A Delsarte–Yudin test of a set of 4 × 12 product states as a ground state of 1/(r² + 1) on ℂP⁵

N = 48 pure states of a system with 6 levels act as classical particles. Unit vectors x and y have the distance r = √(1 − |⟨x,y⟩|²). The energy E sums 1/(r² + 1) over all 1128 pairs, and E₀ is its minimum. The candidate is the products of one each of a qubit's 4 tetrahedral states and a qutrit's 12 stabilizer states.

Bounds are rounded outwards (lower ones down, upper ones up). Unlike other decimals, differences from a bound (also as percentages) use its printed value.

Squared overlaps multiply. Within the factors they are 1 (×1), 1/3 (×3); 1 (×1), 1/3 (×9), 0 (×2).

With t = |⟨x,y⟩|², a pair has f(t) = 1/(2 − t). The zonal polynomials of ℂP⁵ are P₁ = (6t − 1)/5, P₂ = (28t² − 14t + 1)/15, P₃ = (120t³ − 108t² + 24t − 1)/35, P₄ = (495t⁴ − 660t³ + 270t² − 36t + 1)/70, … Decimals are calculated from unrounded values, and then rounded.
t | partners n | f | P₁ | P₂ | P₃ | P₄
0 | 8 | 1/2 | −1/5 | 1/15 | −1/35 | 1/70
1/9 | 27 | 9/17 | −1/15 | −17/1215 | 121/8505 | −181/25515
1/3 | 12 | 3/5 | 1/5 | −1/27 | −1/63 | 1/105
So E/N = ½ Σ n f = 2167/170. The candidate's structure factors S_k = 1 + Σ n P_k are S₁ = 0, S₂ = 32/45, S₃ = 304/315, S₄ = 28/27, so it's a 1-design. Any configuration's S_k are sums of squares, and for h = Σ c_k P_k,
2E/N = 48c₀ − h(1) + Σ n (f − h) + Σ_(k≥1) c_k S_k.
A bound needs h ≤ f and c₁, c₂, … ≥ 0.

Interpolating f at its own 0, 1/9, 1/9, 1/3, 1/3 gives Newton coefficients 1/2, 9/34, 81/578, 243/2890, 729/14450, and h = 222147/404600 + (16069/57800) P₁ + 0.1121168 P₂ + (2079/57800) P₃ + (567/79475) P₄. It proves E₀/N ≥ 12.6861, and misses the candidate by (c₂S₂ + c₃S₃ + c₄S₄)/2 ≈ 0.061.

In an ideal 2-design, the 47 partners would have Σt = 7, Σt² = 9/7. Radau quadrature puts them at 0 and the root of 49t − 9, with weights 8.89, 38.11. The divided differences of f at 0, 9/49, 9/49 are
order 0: 1/2, 49/89, 49/89
order 1: 49/178, 2401/7921
order 2: 2401/15842
Newton's products expand as
t = 1/6 + (5/6) P₁
t(t − 9/49) = 5/294 + (155/588) P₁ + (15/28) P₂
So h = 13033/23763 + (51205/190104) P₁ + (5145/63368) P₂. The slack f − h = (2401/15842)t(t − 9/49)²/(2 − t) is nonnegative on [0, 1). Hence E₀/N ≥ (48c₀ − h(1))/2 = (48 × 13033/23763 − 7121/7921)/2, and
12.7134 ≤ E₀/N ≤ 12.7471.

These bounds differ by 0.0337, which is 22% of the 0.156 saved over random positions. Of the slack, 1.9% comes from t = 1/9, 12.1% from t = 1/3 and 86.0% from S₂. The candidate is not a ground state: numerical descent reaches a verified E/N ≤ 12.7143, which is below the candidate's E/N by 0.0328, or 97% of the gap. So 12.7134 ≤ E₀/N ≤ 12.7143.

Lower degrees give 12.695 (degree 1, contacts at 0.149).